Bottom of the lowest band, from local energies, in an orthorhombic lattice with space group Pmc2₁

A particle in the infinite continuum has H = −∇² + V, where

V = 0.2 C₁ − 0.2 C₂ − 0.1 C₃ − 0.1 C₄
C₁ = cos x
C₂ = sin y sin z
C₃ = sin 2z
C₄ = cos x cos y

The coordinates are the phases bᵢ·r of the cell's reciprocal basis, so ∇² = ∂x² + 1.5∂y² + 0.5∂z², with energies in units of ħ²b₁²/2m. Reciprocal vectors G = (h, j, l) have integer entries, and |G|² = h² + 1.5j² + 0.5l². Bound the least energy E₀, which is measured from V's mean.

Bounds are rounded outwards (lower ones down, upper ones up). Percentages come from the printed numbers.

Term by term V ≥ −(0.2×1 + 0.2×1 + 0.1×1 + 0.1×1) = −0.6, and subdividing the cell proves V ≥ v = −0.487. To improve on E₀ ≥ −0.487, write H = (∇ + ∇S)†·(∇ + ∇S) + ε, with S real and periodic. Here ε = V + ∇²S − |∇S|² is the local energy of exp(−S). The first term is nonnegative and annihilates exp(−S), so min ε ≤ E₀ ≤ max ε (Barta).

Build S from C₁, C₂, C₃ and C₄. Each symmetrized wave C below has −∇²C = tC, so its coefficient in ∇Cᵢ·∇Cⱼ is that in CᵢCⱼ times (tᵢ + tⱼ − t)/2.

wave | t | size at most
C₁ | 1 | 1
C₂ | 2 | 1
C₃ | 2 | 1
C₄ | 2.5 | 1
C₅ = cos y | 1.5 | 1
C₆ = sin y cos z | 2 | 1
C₇ = cos 2z | 2 | 1
C₈ = cos x sin y sin z | 3 | 1
C₉ = cos x sin 2z | 3 | 1
C₁₀ = cos 2x | 4 | 1
C₁₁ = cos x cos y sin 2z | 4.5 | 1
C₁₂ = cos 2x cos y | 5.5 | 1
C₁₃ = cos 2y | 6 | 1
C₁₄ = sin y cos 3z | 6 | 1
C₁₅ = cos x sin 2y sin z | 7.5 | 1
C₁₆ = cos 2y cos 2z | 8 | 1
C₁₇ = cos 4z | 8 | 1
C₁₈ = cos 2x cos 2y | 10 | 1

C₁² = 1/2 + (1/2) C₁₀, so |∇C₁|² = 1/2 − (1/2) C₁₀
C₁C₂ = C₈, so ∇C₁·∇C₂ = 0
C₁C₃ = C₉, so ∇C₁·∇C₃ = 0
C₁C₄ = (1/2) C₅ + (1/2) C₁₂, so ∇C₁·∇C₄ = (1/2) C₅ − (1/2) C₁₂
C₂² = 1/4 − (1/4) C₇ − (1/4) C₁₃ + (1/4) C₁₆, so |∇C₂|² = 1/2 − (1/4) C₇ + (1/4) C₁₃ − (1/2) C₁₆
C₂C₃ = (1/2) C₆ − (1/2) C₁₄, so ∇C₂·∇C₃ = (1/2) C₆ + (1/2) C₁₄
C₂C₄ = (1/2) C₁₅, so ∇C₂·∇C₄ = −(3/4) C₁₅
C₃² = 1/2 − (1/2) C₁₇, so |∇C₃|² = 1 + C₁₇
C₃C₄ = C₁₁, so ∇C₃·∇C₄ = 0
C₄² = 1/4 + (1/4) C₁₀ + (1/4) C₁₃ + (1/4) C₁₈, so |∇C₄|² = 5/8 + (1/8) C₁₀ − (1/8) C₁₃ − (5/8) C₁₈

For S = s₁C₁ + s₂C₂ + s₃C₃ + s₄C₄, ε has mean −0.5 s₁² − 0.5 s₂² − s₃² − 0.625 s₄², and its terms include C₁ times 0.2 − s₁, C₂ times −0.2 − 2 s₂, C₃ times −0.1 − 2 s₃ and C₄ times −0.1 − 2.5 s₄.

The coefficients 0.2, −0.1, −0.05 and −0.04 would make ∇²S cancel V. Taking just that, S = 0.2 C₁ − 0.1 C₂ − 0.05 C₃ − 0.04 C₄ gives
ε = −0.0285 + 0.008 C₅ − 0.005 C₆ + 0.0025 C₇ + 0.0198 C₁₀ − 0.008 C₁₂ − 0.0023 C₁₃ − 0.005 C₁₄ + 0.006 C₁₅ + 0.005 C₁₆ − 0.0025 C₁₇ + 0.001 C₁₈.
The waves add up to at most 0.06510 in size, so E₀ ≥ −0.0936.

Tuned for the true minimum, S = 0.17 C₁ − 0.096 C₂ − 0.049 C₃ − 0.044 C₄ gives
ε = −0.022669 + 0.03 C₁ − 0.008 C₂ − 0.002 C₃ + 0.01 C₄ + 0.00748 C₅ − 0.004704 C₆ + 0.002304 C₇ + 0.014208 C₁₀ − 0.00748 C₁₂ − 0.002062 C₁₃ − 0.004704 C₁₄ + 0.006336 C₁₅ + 0.004608 C₁₆ − 0.002401 C₁₇ + 0.00121 C₁₈.
At (π/2, π, π/2), ε ≈ −0.0644, and subdivision proves −0.0670 ≤ ε ≤ 0.039 everywhere.

Since min ε is concave in S, it can be maximized numerically, and then proved by subdivision. The listed waves join S in order of their terms' sizes in the last ε above. The shortfall is measured from the upper end of −0.028205 ≤ E₀ ≤ −0.028204, which Ritz's method and a Schur complement give in 570 fully symmetric functions (the ground state is positive, so it has that symmetry).

waves in S | rounded coefficients of C₁, C₂, C₃, C₄ | E₀ ≥ | relative shortfall | time
C₁, C₂, C₃ and C₄ | 0.17, −0.097, −0.049, −0.043 | −0.0667 | 136% | 0.1 s
+ C₅, C₁₀ | 0.19, −0.097, −0.049, −0.036 | −0.0473 | 68% | 0.1 s
+ C₆, C₁₂, C₁₅ | 0.20, −0.098, −0.049, −0.039 | −0.0420 | 49% | 0.1 s
+ C₇, C₁₃, C₁₄, C₁₆, C₁₇ | 0.20, −0.100, −0.050, −0.039 | −0.0316 | 12% | 0.4 s
+ C₈, C₉, C₁₁, C₁₈ | 0.20, −0.100, −0.050, −0.039 | −0.0310 | 9.9% | 0.4 s
+ 18 more from the previous row's ε | 0.20, −0.100, −0.050, −0.040 | −0.02863 | 1.5% | 2.0 s

Add one wave to C₁, C₂, C₃ and C₄ and optimize again, for six of the 14 others. C₅ with a rounded coefficient of 0.0095 gives E₀ ≥ −0.0569 (removing 25% of the shortfall), C₁₀ with 0.0059 gives −0.0510 (41%) and C₁₂ with −0.0024 gives −0.0567 (26%). C₆, C₁₄ and C₁₅ each remove little or nothing.

Second-order perturbation theory gives −0.2²×(1/2)/1 − 0.2²×(1/4)/2 − 0.1²×(1/2)/2 − 0.1²×(1/4)/2.5 ≈ −0.02850, which is provably too low, by about 1.0% of |E₀|.